Single positivity conditions for spinless fermions on a triangular prism

The c are fermion operators, and n = c†c. There are N particles. Enclose the lowest eigenvalue E₀ of
  (a) H = 3n₁n₂ + 3n₁n₃ + 3n₁n₄ + 3n₂n₃ + 3n₂n₅ + 3n₃n₆ + 3n₄n₅ + 3n₄n₆ + 3n₅n₆ + (c†₁c₂ + c†₁c₃ + c†₁c₄ + c†₂c₃ + c†₂c₅ + c†₃c₆ + c†₄c₅ + c†₄c₆ + c†₅c₆ + h.c.); N = 2
  (b) H = 3n₁n₂ + 3n₁n₃ + 3n₁n₄ + 3n₂n₃ + 3n₂n₅ + 3n₃n₆ + 3n₄n₅ + 3n₄n₆ + 3n₅n₆ − (c†₁c₂ + c†₁c₃ + c†₁c₄ + c†₂c₃ + c†₂c₅ + c†₃c₆ + c†₄c₅ + c†₄c₆ + c†₅c₆ + h.c.); N = 4

(a) H is unchanged by complex conjugation and the site permutations (1 5 3 4 2 6) and (1 2)(4 5). Average the ground state over the group that these generate, and write ≃ between operators that then have equal means. Then H ≃ 12c†₁c₂ + 6c†₁c₄ + 18n₁n₂ + 9n₁n₄. The aim is to write this as a constant plus positive multiples of operators P with ⟨P⟩ ≥ 0. Below, |A|² is A†A. The standard conditions D, Q and G are A†A for A made of cc, c†c† and c†c, while T1 and T2 are A†A + AA† for ccc and c†cc.

With inequalities on single sites and bonds, the operators are
  P₁ = 2 − Σn ≃ 2 − 6n₁ (mean 0)
  P₂ = n₁n₂ (D)
  P₃ = |n₁(1 − n₂) + c†₁c₂|² = n₁ + n₂ − 2n₁n₂ + (c†₁c₂ + h.c.) ≃ 2n₁ + 2c†₁c₂ − 2n₁n₂
  P₄ = n₁n₄ (D)
  P₅ = |n₁(1 − n₄) + c†₁c₄|² = n₁ + n₄ − 2n₁n₄ + (c†₁c₄ + h.c.) ≃ 2n₁ + 2c†₁c₄ − 2n₁n₄
Then H ≃ 3P₁ + 30P₂ + 6P₃ + 15P₄ + 3P₅ − 6, so E₀ ≥ −6.

Allowing triangles too, the new operators are
  P₆ = |c₁ + c₂ + c₃|² = n₁ + n₂ + n₃ + (c†₁c₂ + c†₁c₃ + c†₂c₃ + h.c.) ≃ 3n₁ + 6c†₁c₂
  P₇ = n₁n₂n₃ + (1 − n₁)(1 − n₂)(1 − n₃) = 1 − n₁ − n₂ − n₃ + n₁n₂ + n₁n₃ + n₂n₃ ≃ 1 − 3n₁ + 3n₁n₂ (T1)
Then H ≃ 6P₂ + 15P₄ + 3P₅ + 2P₆ + 4P₇ − 4, so E₀ ≥ −4.

For an upper bound, take the state (unnormalized; a ket lists its sites' occupations, and its own creation operators stand in the order of those sites):
  |110000⟩ − |101000⟩ − 2|100010⟩ + 2|100001⟩ + |011000⟩ + 2|010100⟩ − 2|010001⟩ − 2|001100⟩ + 2|001010⟩ + |000110⟩ − |000101⟩ + |000011⟩ on sites 1, 2, 3, 4, 5 and 6, with ⟨c†₁c₂⟩ = ⟨c†₁c₃⟩ = ⟨c†₂c₃⟩ = ⟨c†₄c₅⟩ = ⟨c†₄c₆⟩ = ⟨c†₅c₆⟩ = −1/6, ⟨c†₁c₄⟩ = ⟨c†₂c₅⟩ = ⟨c†₃c₆⟩ = −4/15, ⟨n₁n₂⟩ = ⟨n₁n₃⟩ = ⟨n₂n₃⟩ = ⟨n₄n₅⟩ = ⟨n₄n₆⟩ = ⟨n₅n₆⟩ = 1/30, ⟨n₁n₄⟩ = ⟨n₂n₅⟩ = ⟨n₃n₆⟩ = 0
This gives 12·(−1/6) + 6·(−4/15) = −18/5 from the hopping and 18·(1/30) = 3/5 from the interaction. So ⟨H⟩ = −3.

Hence −4 ≤ E₀ ≤ −3, a gap of 28% of the energy that the trial state gains by hopping (3.6). Numerically (uncertified) E₀ ≈ −3.0000, so the lower bound has all of the slack.

(b) Average as before. Then H ≃ −12c†₁c₂ − 6c†₁c₄ + 18n₁n₂ + 9n₁n₄.

With inequalities on single sites and bonds, the operators are
  P₁ = Σn − 4 ≃ −4 + 6n₁ (mean 0)
  P₂ = (1 − n₁)(1 − n₂) = 1 − n₁ − n₂ + n₁n₂ ≃ 1 − 2n₁ + n₁n₂ (Q)
  P₃ = |n₁(1 − n₂) − c†₁c₂|² = n₁ + n₂ − 2n₁n₂ − (c†₁c₂ + h.c.) ≃ 2n₁ − 2c†₁c₂ − 2n₁n₂
  P₄ = (1 − n₁)(1 − n₄) = 1 − n₁ − n₄ + n₁n₄ ≃ 1 − 2n₁ + n₁n₄ (Q)
  P₅ = |n₁(1 − n₄) − c†₁c₄|² = n₁ + n₄ − 2n₁n₄ − (c†₁c₄ + h.c.) ≃ 2n₁ − 2c†₁c₄ − 2n₁n₄
Then H ≃ 12P₁ + 30P₂ + 6P₃ + 15P₄ + 3P₅ + 3, so E₀ ≥ 3.

Allowing triangles too, the new operators are
  P₆ = |c†₁ + c†₂ + c†₃|² = 3 − n₁ − n₂ − n₃ − (c†₁c₂ + c†₁c₃ + c†₂c₃ + h.c.) ≃ 3 − 3n₁ − 6c†₁c₂
  P₇ = n₁n₂n₃ + (1 − n₁)(1 − n₂)(1 − n₃) = 1 − n₁ − n₂ − n₃ + n₁n₂ + n₁n₃ + n₂n₃ ≃ 1 − 3n₁ + 3n₁n₂ (T1)
Then H ≃ 8P₁ + 15P₄ + 3P₅ + 2P₆ + 6P₇ + 5, so E₀ ≥ 5.

For an upper bound, take the state:
  |111100⟩ + |111010⟩ + |111001⟩ − 2|110101⟩ − 2|110011⟩ + 2|101110⟩ − 2|101011⟩ + |100111⟩ + 2|011110⟩ + 2|011101⟩ + |010111⟩ + |001111⟩ on sites 1, 2, 3, 4, 5 and 6, with ⟨c†₁c₂⟩ = ⟨c†₁c₃⟩ = ⟨c†₂c₃⟩ = ⟨c†₄c₅⟩ = ⟨c†₄c₆⟩ = ⟨c†₅c₆⟩ = 1/6, ⟨c†₁c₄⟩ = ⟨c†₂c₅⟩ = ⟨c†₃c₆⟩ = 4/15, ⟨n₁n₂⟩ = ⟨n₁n₃⟩ = ⟨n₂n₃⟩ = ⟨n₄n₅⟩ = ⟨n₄n₆⟩ = ⟨n₅n₆⟩ = 11/30, ⟨n₁n₄⟩ = ⟨n₂n₅⟩ = ⟨n₃n₆⟩ = 1/3
This gives −12·(1/6) − 6·(4/15) = −18/5 from the hopping and 18·(11/30) + 9·(1/3) = 48/5 from the interaction. So ⟨H⟩ = 6.

Hence 5 ≤ E₀ ≤ 6, a gap of 28% of the energy that the trial state gains by hopping (3.6). Numerically E₀ ≈ 6.0000, so the lower bound has all of the slack.